Barta's bound for the Heisenberg model on a 20-site fragment of the honeycomb lattice

For 20 spins 1/2, H = Σ Sᵢ·Sⱼ over 23 bonds: 1–3, 2–3, 2–6, 3–7, 4–8, 5–6, 5–9, 6–10, 7–8, 7–11, 8–12, 9–13, 10–11, 10–14, 11–15, 12–16, 13–14, 14–17, 15–16, 15–18, 16–19, 17–18, 18–20. Bound the lowest energy E with total Sᶻ = 2, and the step from E to the lowest energy with Sᶻ = 3.

Bounds are rounded outwards (lower ones down, upper ones up) unless marked “about”. Errors and the step's range come from the printed bounds.

Rotating the sublattice {3,6,8,9,11,14,16,18} by π about z (Marshall) makes every exchange element −1/2, so E ≥ min Hψ/ψ for any ψ > 0 on the 125,970 configurations with 8 spins down. By Lieb–Mattis the ground state has spin (12 − 8)/2 = 2, so E is its energy. If a counts antiparallel bonds, ψ = 1 has Hψ/ψ = 5.75 − a. As a is at most 23 and averages 23×2×8×12/(20×19) = 1104/95, −17.25 ≤ E ≤ −5.871.

Take ψ = tᵃ with t = 1.38. Exchanging an antiparallel bond's spins adds −½t^(the change in a) to the diagonal energy. The worst configuration at each a:
a | configurations | down spins of the worst | Hψ/ψ
23 | 1 | {3,6,8,9,11,14,16,18} | −5.75 − ½(6t⁻² + 8t⁻³ + 9t⁻⁴) ≥ −10.089
21 | 6 | {3,4,6,9,11,14,16,18} | −4.75 − ½(t² + t⁻¹ + 7t⁻² + 6t⁻³ + 6t⁻⁴) ≥ −9.872
20 | 23 | {2,3,8,9,11,14,16,18} | −4.25 − ½(t³ + 2 + 7t⁻² + 5t⁻³ + 5t⁻⁴) ≥ −10.043
19 | 96 | {3,6,7,8,9,14,16,18} | −3.75 − ½(t⁴ + 2 + 2t⁻¹ + 8t⁻² + 6t⁻³) ≥ −10.530
18 | 370 | {2,3,8,9,10,14,16,18} | −3.25 − ½(t² + t + 4 + 2t⁻¹ + 7t⁻² + 3t⁻³) ≥ −10.026
17 | 1268 | {3,5,6,7,8,14,16,18} | −2.75 − ½(t⁴ + t² + 3 + 4t⁻¹ + 5t⁻² + 3t⁻³) ≥ −10.349
16 | 3531 | {2,3,8,9,14,15,16,18} | −2.25 − ½(t⁴ + t³ + 6 + 2t⁻¹ + 3t⁻² + 3t⁻³) ≥ −10.461
15 | 7434 | {1,5,6,8,10,14,16,18} | −1.75 − ½(t⁴ + t³ + 2t² + t + 1 + t⁻¹ + 5t⁻² + 3t⁻³) ≥ −10.218
14 | 13,042 | {2,3,4,9,14,15,16,18} | −1.25 − ½(t⁴ + t³ + 2t² + t + 5 + t⁻¹ + t⁻² + 2t⁻³) ≥ −10.478
13 | 18,352 | {3,4,9,10,11,14,15,16} | −0.75 − ½(2t⁴ + 2t² + 2t + 2 + 2t⁻¹ + 3t⁻²) ≥ −10.174
12 | 21,546 | {2,3,4,13,14,15,16,18} | −0.25 − ½(t⁴ + t³ + 4t² + t + 3 + 2t⁻¹) ≥ −10.101
11 | 20,862 | {1,4,6,9,10,11,15,16} | 0.25 − ½(3t⁴ + 2t² + 2t + 2 + t⁻¹ + t⁻²) ≥ −10.100
10 | 17,186 | {1,6,9,10,11,12,15,16} | 0.75 − ½(3t⁴ + t³ + 2t² + t + 1 + t⁻¹ + t⁻²) ≥ −9.724
9 | 11,722 | {2,3,7,9,11,13,15,16} | 1.25 − ½(3t⁴ + 2t³ + 2t² + t + 1) ≥ −9.913
8 | 6489 | {1,5,6,10,11,12,15,16} | 1.75 − ½(3t⁴ + 2t³ + 3t²) ≥ −9.175
7 | 2851 | {2,4,6,10,11,15,16,19} | 2.25 − ½(3t⁴ + 3t³ + t²) ≥ −8.085
6 | 922 | {4,7,8,10,11,12,14,17} | 2.75 − ½(3t⁴ + 3t³) ≥ −6.633
5 | 220 | {1,2,3,7,11,15,16,19} | 3.25 − ½(3t⁴ + 2t³) ≥ −4.819
4 | 45 | {1,2,3,5,6,7,10,11} | 3.75 − ½(3t⁴ + t²) ≥ −2.643
3 | 4 | {4,7,8,11,12,15,16,19} | 4.25 − ½(3t⁴) ≥ −1.191
So E ≥ −10.530. Raising t worsens the row a = 14, and lowering it a = 19. Numerically, those values of a hold 4.3% and 13% of the true state's weight.

For comparison, H is the sum of the stars of 2 and 3 bonds around {3,6,8,9,11,14,16,18}, with the minima −(2 + 2)/4 and −(3 + 2)/4, so E ≥ −1 − 7×1.25 = −9.75.

The eigenvector certifies −9.04127 ≤ E ≤ −9.04126. Barta's and Rayleigh's bounds, each optimized, with parameters counted after symmetry and errors relative to that upper end:
  tᵃ (1 parameter, 0.2 s): −10.527 (16%) and −8.302 (8.2%)
  a factor per bond and site (23 parameters, 1 s): −9.647 (6.7%) and −8.595 (4.9%)
  + pairs at distance 2 (43 parameters, 3 s): −9.536 (5.5%) and −8.825 (2.4%)
  + all pairs (101 parameters, 16 s): −9.382 (3.8%) and −8.934 (1.2%)
Rayleigh's best t is about 1.643, and at its unrounded value Barta's bound is about −18.1.

With 7 spins down, such functions give [−8.581, −8.123]. So by them alone the step lies between −8.581 + 8.934 = 0.353 and −8.123 + 9.382 = 1.259. That sector's eigenvector certifies [−8.18293, −8.18292], and the two eigenvectors narrow the difference to [0.85833, 0.85835].